Sturmian bounds for Li₄H₄¹⁵⁺ as a tetrahedron with a larger concentric tetrahedron

Nuclei 1–4 (charge 3) are 0.4 from the origin along (1,1,1), (1,−1,−1), (−1,1,−1) and (−1,−1,1); nuclei 5–8 (charge 1) are 0.8 from the origin along (1,1,1), (1,−1,−1), (−1,1,−1) and (−1,−1,1). They are held fixed. An electron in ℝ³, at distances r₁, …, r₈ from them, has H = −½Δ − 3/r₁ − 3/r₂ − 3/r₃ − 3/r₄ − 1/r₅ − 1/r₆ − 1/r₇ − 1/r₈ in atomic units. We enclose its ground energy E.

Bounds are rounded outwards (lower ones down, upper ones up), and the ratios Mv/v up for E's lower bound and down for its upper one. Gaps and percentages of −E come from the printed bounds.

The point group Td makes the sites within {1–4} and {5–8} equivalent. The table gives the distances Rᵢⱼ, the potential of the other charges Zⱼ, and ⟨H⟩ (rounded up) in each nucleus's own 1s orbital. Distances, overlaps and matrices are shown rounded, but used unrounded.
site | to 1 | to 2 | to 3 | to 4 | to 5 | to 6 | to 7 | to 8 | Σ Zⱼ/Rᵢⱼ | 1s energy
1 | 0 | 0.653 | 0.653 | 0.653 | 0.4 | 1.01 | 1.01 | 1.01 | 19.3 | −22.4
5 | 0.4 | 1.01 | 1.01 | 1.01 | 0 | 1.31 | 1.31 | 1.31 | 18.7 | −11.7
Site 1 gives E ≤ −22.4, and merging all 16 units of charge gives E ≥ −128.

In the inner product of −½Δ + k²/2, k/rᵢ = Σₙ Pᵢₙ/n, where Pᵢₙ projects on the n² Sturmians of shell n about site i (hydrogen orbitals, all with exponent k). So H ≥ −k²/2 exactly when K = Σ ZᵢPᵢₙ/n is at most k (Birman–Schwinger). Past shell N, replacing 1/n by 1/(N+1) raises K and gives a lower bound on E, while replacing it by 0 gives an upper bound. As Σₙ Pᵢₙ = 1, either leaves a finite matrix.

For N = 1, K ≤ 8 + ½Σ ZᵢPᵢ₁, and that sum's nonzero eigenvalues are those of Mᵢⱼ = S(Rᵢⱼ)Zⱼ, with the overlap S(R) = (1+kR)e^(−kR). For a positive v, the top one lies between the least and greatest (Mv)ᵢ/vᵢ (Collatz–Wielandt). At k = 9.7, S(0.4) = 0.101, S(0.653) = 0.013, S(1.01) = 0.00062 and the rest are under 0.0005. Here are M, with its columns summed over equivalent sites, and a v:
M | 1–4 | 5–8 | v | Mv/v
1 | 3.117 | 0.103 | 1 | 3.220
5 | 0.308 | 1.000 | 1 | 1.309
So K ≤ 8 + 3.220/2 ≤ 9.7, and E ≥ −47.045.
For the upper bound, K ≥ Σ ZᵢPᵢ₁. At k = 4.8, S(0.4) = 0.428, S(0.653) = 0.180, S(1.01) = 0.046 and S(1.31) = 0.014. Here are M, with its columns summed over equivalent sites, and a v:
M | 1–4 | 5–8 | v | Mv/v
1 | 4.618 | 0.568 | 3 | 4.807
5 | 1.703 | 1.041 | 1 | 6.149
So K reaches 4.807 ≥ 4.8, and E ≤ −11.52.

For N = 2, K ≤ 16/3 + Σ Zᵢ(2Pᵢ₁/3 + Pᵢ₂/6). The ground state is positive, hence symmetric, which leaves 6 functions: the 1s, the 2s and the 2p that points away from the centroid, each summed over equivalent sites and divided by the root of their number. With w = kR, overlaps along a bond are e^(−w) times −2w²/3 (1s, 2s), 1+w−2w²/3+w³/3 (2s, 2s), 2w(1+w)/3 (1s, facing 2p), w(1+w−w²)/3 (2s, facing 2p), 1+w−w³/3 (parallel 2pσ) and 1+w+w²/3 (2pπ). At k = 7.9, let G be the Gram matrix, and d be 7.9 − 16/3 divided by 2Zᵢ/3 or Zᵢ/6. Then G ≤ diag(d) proves K ≤ k.
G | 1s on 1–4 | 2s on 1–4 | 2p on 1–4 | 1s on 5–8 | 2s on 5–8 | 2p on 5–8 | d
1s on 1–4 | 1.106 | −0.306 | −0.298 | 0.186 | −0.327 | −0.418 | 77/60
2s on 1–4 | −0.306 | 1.589 | 0.495 | −0.327 | 0.482 | 0.401 | 77/15
2p on 1–4 | −0.298 | 0.495 | 1.541 | 0.339 | −0.160 | −0.158 | 77/15
1s on 5–8 | 0.186 | −0.327 | 0.339 | 1.001 | −0.007 | −0.006 | 3.85
2s on 5–8 | −0.327 | 0.482 | −0.160 | −0.007 | 1.030 | 0.026 | 15.4
2p on 5–8 | −0.418 | 0.401 | −0.158 | −0.006 | 0.026 | 1.025 | 15.4
diag(d) − G has the positive pivots 0.177, 3.02, 2.75, 2.50, 13.0 and 12.2, so E ≥ −31.205.

More shells, with k tuned, give these bounds in interval arithmetic. Only functions invariant under Td are needed, as the ground state is positive.
N | functions | tail 16/(N+1) | lower | upper | gap/(−E) | time
1 | 2 | 8 | −45.9 | −11.6 | 130% | 10 ms
2 | 6 | 16/3 | −30.3 | −18.0 | 47% | 9 ms
3 | 12 | 4 | −27.4 | −23.1 | 16% | 10 ms
4 | 22 | 16/5 | −26.8 | −25.3 | 5.7% | 10 ms
6 | 54 | 16/7 | −26.55 | −26.29 | 0.98% | 10 ms
8 | 108 | 16/9 | −26.50 | −26.38 | 0.45% | 20 ms
12 | 300 | 16/13 | −26.468 | −26.432 | 0.14% | 80 ms
16 | 642 | 16/17 | −26.461 | −26.444 | 0.064% | 0.4 s
20 | 1176 | 16/21 | −26.4579 | −26.4490 | 0.034% | 1.5 s
From N = 12 to 20 the gap falls like N^−2.7. The upper bound passes site 1's −22.4 by N = 3. An uncertified Ritz calculation in 416 Gaussians gives −26.4543.

A cut only misprices the weight beyond it. Here, uncertified, are the N = 20 trial state's weights ⟨Pᵢₙ⟩ in percent, the Gaussians' ⟨1/rᵢ⟩ = −∂E/∂Zᵢ, and the same derivative of the N = 2 lower bound.
site | n=1 | 2 | 3 | 4 | 5 | 6 | n>6 | ⟨1/rᵢ⟩ | at N=2
1 | 21.3 | 31.9 | 32.2 | 11.0 | 0.6 | 1.1 | 1.9 | 2.31 | 3.26
5 | 1.4 | 9.4 | 25.0 | 32.5 | 21.6 | 5.3 | 4.8 | 1.28 | 2.18
So ⟨−½Δ⟩ ≈ −26.45 + 12×2.31 + 4×1.28 ≈ 6.4. Cutting only some sites from 16 shells to 2 drops the lower bound from −26.47 to −27.97 for {5–8} (5.7% of −E) and −27.87 for {1–4} (5.3%).

Changing the charge of {5–8}, at N = 16:
charge | E
0.25 | [−22.639, −22.626]
0.5 | [−23.911, −23.897]
0.75 | [−25.185, −25.169]
1 | [−26.461, −26.444]
1.25 | [−27.739, −27.721]
1.5 | [−29.020, −29.001]
E is concave in it, with slope −4⟨1/r₅⟩. So the chords from 1 to 0.25 and 1.5 prove 1.2 ≤ ⟨1/r₅⟩ ≤ 1.29.